A lower bound worked in full for H₃SiPH₂, (4e, 4o)

The model geometry is Cs, with these bond lengths in Å: Si–P 2.27; Si–H1, Si–H3 1.49; Si–H2 1.49; P–H4, P–H5 1.42. Angles: H2–Si–P 114°, H1–Si–P 108°, H4–P–Si 94°. Dihedrals: H2–Si–P–H4 −47°, H1–Si–P–H4 75°, H3–Si–P–H4 −169°. H is the Coulomb Hamiltonian of 4 electrons in the 4 natural orbitals of a ¹A′ CASSCF/cc-pVDZ solution, with 15 inner orbitals (12 a′, 3 a″) kept full.

Orbitals (Cs labels; main atomic weights):
1 (a′): σ(Si–H1, Si–H3); H1/H3 1s 52%, Si 3p 26%
2 (a″): σ(Si–H1, Si–H3); H1/H3 1s 58%, Si 3p 41%
3 (a′): σ*(Si–H1, Si–H3); H1/H3 1s 44%, Si 3s 30%
4 (a″): σ*(Si–H1, Si–H3); Si 3p 52%, H1/H3 1s 40%

With E_pq = Σ_σ a†_pσ a_qσ, and leaving out the constant energy of the nuclei and inner orbitals, H = Σ h_pq E_pq + ½ Σ (pq|rs)(E_pq E_rs − δ_qr E_ps). The integrals below, rounded to whole millihartrees (mEh), define this finite model, whose lower bounds say nothing about the continuum. Those not related to them by permutation symmetry are zero.
h₁₁ = −1685, h₂₂ = −1581, h₃₃ = −1019, h₄₄ = −887, h₁₃ = −9, h₂₄ = 60
(11|11) = 435, (22|22) = 419, (33|33) = 467, (44|44) = 422, (11|22) = 416, (11|33) = 437, (11|44) = 397, (22|33) = 422, (22|44) = 406, (33|44) = 422
(12|12) = 152, (13|13) = 81, (14|14) = 53, (23|23) = 80, (24|24) = 79, (34|34) = 140
(11|13) = −7, (11|24) = −38, (12|14) = −54, (12|23) = −82, (12|34) = 135, (13|22) = −33, (13|24) = 66, (13|33) = −26, (13|44) = −32, (14|23) = 62, (14|34) = −64, (22|24) = −41, (23|34) = −90, (24|33) = −58, (24|44) = −31

Enclose its lowest singlet energy E by a trial state and a certificate short enough to check.

Energy bounds are rounded outwards (lower ones down, upper ones up), and floors on eigenvalues and the certificate's constant are rounded down. Gaps come from the printed energies.

The determinant Φ with occupations |2200⟩ has E₀ = 2h₁₁ + 2h₂₂ + (11|11) + (22|22) + 4(11|22) − 2(12|12) = −4318. These orthogonal functions have its spin:
E₃₂²Φ/2, with coupling to Φ (23|23) = 80, lies −2h₂₂ + 2h₃₃ − (22|22) + (33|33) − 4(11|22) + 4(11|33) + 2(12|12) − 2(13|13) = 1398 above it
E₃₁E₄₂Φ, with squared norm 4 and coupling to Φ 4(13|24) − 2(14|23) = 140
E₃₁²Φ/2, with coupling to Φ (13|13) = 81
E₄₂²Φ/2, with coupling to Φ (24|24) = 79
E₄₁²Φ/2, with coupling to Φ (14|14) = 53
On Φ and these, H − E₀ has the lower triangle [0; 80, 1398; 140, −394, 6374; 81, 152, −6, 1532; 79, 140, −6, 0, 1513; 53, 0, −394, 140, 152, 1689]. The coefficients 1, −0.05, −0.03, −0.04, −0.04, −0.03 give E ≤ −4318 − 16.8075/1.0102 ≤ −4334.63. Full CI, which is numerically exact, gives E ≤ −4345.459, so the correlation energy E₀ − E is 27.459 mEh.

On 4 electrons, H is a sum over pairs of K = (h + h′)/3 + v, where h and h′ act on the pair's two electrons and v is their repulsion. A singlet has on average 3 singlet and 3 triplet pairs. Each costs at least K's lowest eigenvalue for its spin (the D condition). The normalized pair 11 has 2×(−1685)/3 + 435 = −688.3, and 12 has (−1685 − 1581)/3 + 416 ± 152. Here are K's blocks, as rounded lower triangles, each with a floor on its eigenvalues that was proved by exact elimination.
Singlet 11, 13, 22, 24, 33, 44: [−688.3; −14.1, −383.3; 152.0, −116.0, −635.0; −76.4, 197.0, −29.7, −337.7; 81.0, −41.0, 80.0, −127.3, −212.3; 53.0, −90.5, 79.0, −15.6, 140.0, −169.3] ≥ −836.3
Singlet 12, 14, 23, 34: [−520.7; −72.0, −407.3; −118.0, 201.0, −364.7; 128.0, −99.0, −128.0, −73.3] ≥ −606.8
Triplet 12, 14, 23, 34: [−824.7; 36.0, −513.3; −46.0, 69.0, −524.7; 4.0, 29.0, −52.0, −353.3] ≥ −838.5
Triplet 13, 24: [−545.3; 73.0, −495.7] ≥ −597.7
So E ≥ −3×836.3 − 3×838.5 = −5024.4, a gap of 2473% of the correlation energy.

Holes give the Q condition. The full shell has the Fock elements F₁₁ = −1685 + 435 + 2×416 − 152 + 2×437 − 81 + 2×397 − 53 = 964, F₂₂ = −1581 + 419 + 2×416 − 152 + 2×422 − 80 + 2×406 − 79 = 1015, F₃₃ = −1019 + 467 + 2×437 − 81 + 2×422 − 80 + 2×422 − 140 = 1709, F₄₄ = −887 + 422 + 2×397 − 53 + 2×406 − 79 + 2×422 − 140 = 1713, F₁₃ = −26 and F₂₄ = −60, and the energy tr(h + F) = 229. Its 4 holes have −F for h and the same repulsion, and form 3 singlet and 3 triplet pairs.
Singlet 11, 13, 22, 24, 33, 44: [−207.7; 2.4, −373.0; 152.0, −116.0, −257.7; −76.4, 197.0, −29.7, −424.3; 81.0, −24.5, 80.0, −127.3, −672.3; 53.0, −90.5, 79.0, −15.6, 140.0, −720.0] ≥ −867.7
Singlet 12, 14, 23, 34: [−91.7; −72.0, −442.3; −106.3, 201.0, −406.0; 128.0, −87.3, −128.0, −578.7] ≥ −657.6
Triplet 12, 14, 23, 34: [−395.7; 36.0, −548.3; −57.7, 69.0, −566.0; 4.0, 40.7, −52.0, −858.7] ≥ −876.6
Triplet 13, 24: [−535.0; 73.0, −582.3] ≥ −635.5
So E ≥ 229 − 3×867.7 − 3×876.6 = −5003.9, a gap of 2398%.

Subtracting squares first does better. Let γ_pq = ⟨E_pq⟩ and Γ_pq,rs = Σ_στ ⟨a†_pσ a†_qτ a_sτ a_rσ⟩ = Γ_qp,sr = Γ_rs,pq in a real state, so that ⟨H⟩ = Σ h_pq γ_pq + ½ Σ (pr|qs) Γ_pq,rs. ‖B‖² is ⟨B†B⟩ summed over any spin components, P†_pq = a†_p↑a†_q↓ + a†_q↑a†_p↓ (one term if p = q), and σ_pq = a†_p σ a_q with Pauli's matrices.
s₁ = ‖P†₁₂ − 0.57P†₂₃ − 0.48P†₁₄ + 0.11P†₃₄‖² = 3.1348 − 1.2304γ₁₁ − 1.3249γ₂₂ − 0.337γ₃₃ − 0.2425γ₄₄ + 1.2456γ₁₃ + 1.0854γ₂₄ + Γ₁₂,₁₂ + Γ₁₂,₂₁ + 0.2304Γ₁₄,₁₄ + 0.2304Γ₁₄,₄₁ + 0.3249Γ₂₃,₂₃ + 0.3249Γ₂₃,₃₂ + 0.0121Γ₃₄,₃₄ + 0.0121Γ₃₄,₄₃ − 0.96Γ₁₂,₁₄ − 1.14Γ₁₂,₂₃ − 1.14Γ₁₂,₃₂ + 0.22Γ₁₂,₃₄ − 0.96Γ₁₂,₄₁ + 0.22Γ₁₂,₄₃ + 0.5472Γ₁₄,₂₃ + 0.5472Γ₁₄,₃₂ − 0.1056Γ₁₄,₃₄ − 0.1056Γ₁₄,₄₃ − 0.1254Γ₂₃,₃₄ − 0.1254Γ₂₃,₄₃
s₂ = ‖P†₂₂ + 0.93P†₁₁ + 0.12P†₃₃ + 0.09P†₄₄‖² = 1.8874 − 0.8649γ₁₁ − γ₂₂ − 0.0144γ₃₃ − 0.0081γ₄₄ + 0.43245Γ₁₁,₁₁ + 0.5Γ₂₂,₂₂ + 0.0072Γ₃₃,₃₃ + 0.00405Γ₄₄,₄₄ + 0.93Γ₁₁,₂₂ + 0.1116Γ₁₁,₃₃ + 0.0837Γ₁₁,₄₄ + 0.12Γ₂₂,₃₃ + 0.09Γ₂₂,₄₄ + 0.0108Γ₃₃,₄₄
s₃ = ‖P†₁₃ − 0.76P†₂₂ + 0.67P†₂₄ − 0.03P†₃₃‖² = 3.4763 − γ₁₁ − 1.0265γ₂₂ − 1.0009γ₃₃ − 0.4489γ₄₄ + 0.06γ₁₃ + 1.0184γ₂₄ + Γ₁₃,₁₃ + Γ₁₃,₃₁ + 0.2888Γ₂₂,₂₂ + 0.4489Γ₂₄,₂₄ + 0.4489Γ₂₄,₄₂ + 0.00045Γ₃₃,₃₃ − 1.52Γ₁₃,₂₂ + 1.34Γ₁₃,₂₄ − 0.06Γ₁₃,₃₃ + 1.34Γ₁₃,₄₂ − 1.0184Γ₂₂,₂₄ + 0.0228Γ₂₂,₃₃ − 0.0402Γ₂₄,₃₃
s₄ = ‖P†₁₄ + 0.69P†₁₂ + 0.38P†₂₃ + 0.06P†₃₄‖² = 3.2482 − 1.4761γ₁₁ − 0.6205γ₂₂ − 0.148γ₃₃ − 1.0036γ₄₄ − 0.6444γ₁₃ − 1.4256γ₂₄ + 0.4761Γ₁₂,₁₂ + 0.4761Γ₁₂,₂₁ + Γ₁₄,₁₄ + Γ₁₄,₄₁ + 0.1444Γ₂₃,₂₃ + 0.1444Γ₂₃,₃₂ + 0.0036Γ₃₄,₃₄ + 0.0036Γ₃₄,₄₃ + 1.38Γ₁₂,₁₄ + 0.5244Γ₁₂,₂₃ + 0.5244Γ₁₂,₃₂ + 0.0828Γ₁₂,₃₄ + 1.38Γ₁₂,₄₁ + 0.0828Γ₁₂,₄₃ + 0.76Γ₁₄,₂₃ + 0.76Γ₁₄,₃₂ + 0.12Γ₁₄,₃₄ + 0.12Γ₁₄,₄₃ + 0.0456Γ₂₃,₃₄ + 0.0456Γ₂₃,₄₃
s₅ = ‖P†₁₁ − 0.68P†₁₃ − 0.63P†₂₄ + 0.1P†₃₃‖² = 2.7286 − 1.4624γ₁₁ − 0.3969γ₂₂ − 0.4724γ₃₃ − 0.3969γ₄₄ + 1.496γ₁₃ + 0.5Γ₁₁,₁₁ + 0.4624Γ₁₃,₁₃ + 0.4624Γ₁₃,₃₁ + 0.3969Γ₂₄,₂₄ + 0.3969Γ₂₄,₄₂ + 0.005Γ₃₃,₃₃ − 1.36Γ₁₁,₁₃ − 1.26Γ₁₁,₂₄ + 0.1Γ₁₁,₃₃ + 0.8568Γ₁₃,₂₄ − 0.136Γ₁₃,₃₃ + 0.8568Γ₁₃,₄₂ − 0.126Γ₂₄,₃₃
s₆ = ‖σ₃₃ + 0.74σ₄₄‖² = 3γ₃₃ + 1.6428γ₄₄ − 3Γ₃₃,₃₃ − 1.48Γ₃₄,₃₄ − 2.96Γ₃₄,₄₃ − 1.6428Γ₄₄,₄₄
s₇ = ‖σ₃₄ + 0.85σ₄₃‖² = 2.1675γ₃₃ + 3γ₄₄ − 3.445Γ₃₄,₃₄ − 1.7225Γ₃₄,₄₃ − 5.1Γ₃₃,₄₄
s₈ = ‖E₂₄ + 0.09E₄₂ + 0.06E₃₁‖² = 0.0036γ₁₁ + 0.0081γ₂₂ + γ₄₄ + 0.0036Γ₁₃,₃₁ + 1.0081Γ₂₄,₄₂ + 0.12Γ₁₂,₃₄ + 0.0108Γ₁₄,₃₂ + 0.18Γ₂₂,₄₄
s₉ = ‖P†₂₃ − 0.58P†₁₄ + 0.29P†₁₂ + 0.02P†₃₄‖² = 2.8418 − 0.4205γ₁₁ − 1.0841γ₂₂ − 1.0004γ₃₃ − 0.3368γ₄₄ − 0.5568γ₁₃ + 0.2964γ₂₄ + 0.0841Γ₁₂,₁₂ + 0.0841Γ₁₂,₂₁ + 0.3364Γ₁₄,₁₄ + 0.3364Γ₁₄,₄₁ + Γ₂₃,₂₃ + Γ₂₃,₃₂ + 0.0004Γ₃₄,₃₄ + 0.0004Γ₃₄,₄₃ − 0.3364Γ₁₂,₁₄ + 0.58Γ₁₂,₂₃ + 0.58Γ₁₂,₃₂ + 0.0116Γ₁₂,₃₄ − 0.3364Γ₁₂,₄₁ + 0.0116Γ₁₂,₄₃ − 1.16Γ₁₄,₂₃ − 1.16Γ₁₄,₃₂ − 0.0232Γ₁₄,₃₄ − 0.0232Γ₁₄,₄₃ + 0.04Γ₂₃,₃₄ + 0.04Γ₂₃,₄₃

In ⟨H⟩ − 155.3s₁ − 157s₂ − 97s₃ − 41s₄ − 74s₅ − 62.4s₆ − 52.8s₇ − 70.5s₈ − 4s₉, these coefficients change:
constant: −3.1348×155.3 − 1.8874×157 − 3.4763×97 − 3.2482×41 − 2.7286×74 − 2.8418×4 ≥ −1466.82
γ₁₁: −1685 + 1.2304×155.3 + 0.8649×157 + 97 + 1.4761×41 + 1.4624×74 − 0.0036×70.5 + 0.4205×4 ≈ −1090.96
γ₂₂: −1581 + 1.3249×155.3 + 157 + 1.0265×97 + 0.6205×41 + 0.3969×74 − 0.0081×70.5 + 1.0841×4 ≈ −1060.1
γ₃₃: −1019 + 0.337×155.3 + 0.0144×157 + 1.0009×97 + 0.148×41 + 0.4724×74 − 3×62.4 − 2.1675×52.8 + 1.0004×4 ≈ −1123.93
γ₄₄: −887 + 0.2425×155.3 + 0.0081×157 + 0.4489×97 + 1.0036×41 + 0.3969×74 − 1.6428×62.4 − 3×52.8 − 70.5 + 0.3368×4 ≈ −1064.07
γ₁₃: −18 − 1.2456×155.3 − 0.06×97 + 0.6444×41 − 1.496×74 + 0.5568×4 ≈ −299.32
γ₂₄: 120 − 1.0854×155.3 − 1.0184×97 + 1.4256×41 − 0.2964×4 ≈ −90.08
Γ₁₁,₁₁: 217.5 − 0.43245×157 − 0.5×74 ≈ 112.61
Γ₁₂,₁₂: 416 − 155.3 − 0.4761×41 − 0.0841×4 ≈ 240.84
Γ₁₂,₂₁: 152 − 155.3 − 0.4761×41 − 0.0841×4 ≈ −23.16
Γ₁₃,₁₃: 437 − 97 − 0.4624×74 ≈ 305.78
Γ₁₃,₃₁: 81 − 97 − 0.4624×74 − 0.0036×70.5 ≈ −50.47
Γ₁₄,₁₄: 397 − 0.2304×155.3 − 41 − 0.3364×4 ≈ 318.87
Γ₁₄,₄₁: 53 − 0.2304×155.3 − 41 − 0.3364×4 ≈ −25.13
Γ₂₂,₂₂: 209.5 − 0.5×157 − 0.2888×97 ≈ 102.99
Γ₂₃,₂₃: 422 − 0.3249×155.3 − 0.1444×41 − 4 ≈ 361.62
Γ₂₃,₃₂: 80 − 0.3249×155.3 − 0.1444×41 − 4 ≈ 19.62
Γ₂₄,₂₄: 406 − 0.4489×97 − 0.3969×74 ≈ 333.09
Γ₂₄,₄₂: 79 − 0.4489×97 − 0.3969×74 − 1.0081×70.5 ≈ −64.98
Γ₃₃,₃₃: 233.5 − 0.0072×157 − 0.00045×97 − 0.005×74 + 3×62.4 ≈ 419.16
Γ₃₄,₃₄: 422 − 0.0121×155.3 − 0.0036×41 + 1.48×62.4 + 3.445×52.8 − 0.0004×4 ≈ 694.22
Γ₃₄,₄₃: 140 − 0.0121×155.3 − 0.0036×41 + 2.96×62.4 + 1.7225×52.8 − 0.0004×4 ≈ 413.62
Γ₄₄,₄₄: 211 − 0.00405×157 + 1.6428×62.4 ≈ 312.87
Γ₁₁,₁₃: −14 + 1.36×74 = 86.64
Γ₁₁,₂₂: 152 − 0.93×157 = 5.99
Γ₁₁,₂₄: −108 + 1.26×74 = −14.76
Γ₁₁,₃₃: 81 − 0.1116×157 − 0.1×74 ≈ 56.08
Γ₁₁,₄₄: 53 − 0.0837×157 ≈ 39.86
Γ₁₂,₁₄: −76 + 0.96×155.3 − 1.38×41 + 0.3364×4 ≈ 17.85
Γ₁₂,₂₃: −164 + 1.14×155.3 − 0.5244×41 − 0.58×4 ≈ −10.78
Γ₁₂,₃₂: −66 + 1.14×155.3 − 0.5244×41 − 0.58×4 ≈ 87.22
Γ₁₂,₃₄: 132 − 0.22×155.3 − 0.0828×41 − 0.12×70.5 − 0.0116×4 ≈ 85.93
Γ₁₂,₄₁: −108 + 0.96×155.3 − 1.38×41 + 0.3364×4 ≈ −14.15
Γ₁₂,₄₃: 124 − 0.22×155.3 − 0.0828×41 − 0.0116×4 ≈ 86.39
Γ₁₃,₂₂: −164 + 1.52×97 = −16.56
Γ₁₃,₂₄: 270 − 1.34×97 − 0.8568×74 ≈ 76.62
Γ₁₃,₃₃: −52 + 0.06×97 + 0.136×74 ≈ −36.12
Γ₁₃,₄₂: 124 − 1.34×97 − 0.8568×74 ≈ −69.38
Γ₁₄,₂₃: 270 − 0.5472×155.3 − 0.76×41 + 1.16×4 ≈ 158.5
Γ₁₄,₃₂: 132 − 0.5472×155.3 − 0.76×41 − 0.0108×70.5 + 1.16×4 ≈ 19.74
Γ₁₄,₃₄: −64 + 0.1056×155.3 − 0.12×41 + 0.0232×4 ≈ −52.43
Γ₁₄,₄₃: −128 + 0.1056×155.3 − 0.12×41 + 0.0232×4 ≈ −116.43
Γ₂₂,₂₄: −82 + 1.0184×97 ≈ 16.78
Γ₂₂,₃₃: 80 − 0.12×157 − 0.0228×97 ≈ 58.95
Γ₂₂,₄₄: 79 − 0.09×157 − 0.18×70.5 = 52.18
Γ₂₃,₃₄: −180 + 0.1254×155.3 − 0.0456×41 − 0.04×4 ≈ −162.55
Γ₂₃,₄₃: −116 + 0.1254×155.3 − 0.0456×41 − 0.04×4 ≈ −98.55
Γ₂₄,₃₃: −180 + 0.0402×97 + 0.126×74 ≈ −166.78
Γ₃₃,₄₄: 140 − 0.0108×157 + 5.1×52.8 ≈ 407.58
Sharing each, unrounded, among its equal moments gives new integrals, and a new K.
Singlet 11, 13, 22, 24, 33, 44: [−502.10; −9.29, −482.99; 5.99, −11.71, −500.76; −10.44, 3.62, −9.36, −439.95; 56.08, −96.09, 58.95, −117.93, 89.02; 39.86, −90.51, 52.18, −65.07, 407.58, −83.63] ≥ −507.82
Singlet 12, 14, 23, 34: [−499.33; −13.16, −424.60; −11.66, 89.12, −346.76; 86.16, −134.31, −145.57, 378.51] ≥ −507.82
Triplet 12, 14, 23, 34: [−453.02; 0.99, −374.34; 0.89, 69.38, −386.01; −0.23, −17.89, −16.99, −448.74] ≥ −453.06
Triplet 13, 24: [−382.04; 73.00, −309.98] ≥ −427.43
So E ≥ −1466.82 − 3×507.82 − 3×453.06 = −4349.46, a gap of 15%, and with the short trial state −4349.46 ≤ E ≤ −4334.63.

What each square buys, with the weights optimized afresh each time:
square | E ≥ with those up to it | E ≥ with all but it
s₁ | −4676 | −4699
s₂ | −4459.1 | −4636
s₃ | −4423.3 | −4409.7
s₄ | −4390.8 | −4396.7
s₅ | −4365.4 | −4389.9
s₆ | −4356.6 | −4359.2
s₇ | −4352.7 | −4353.6
s₈ | −4349.8 | −4351.5
s₉ | −4348.6 | −4349.8

A semidefinite program over all squares of aa, a†a† and a†a (DQG) certifies −4345.740 (a gap of 1.0%, in 0.04 s). Adding T1 and T2′, the sums of two squares of cubic operators whose three-electron terms cancel, gives −4345.460 (exact but for rounding).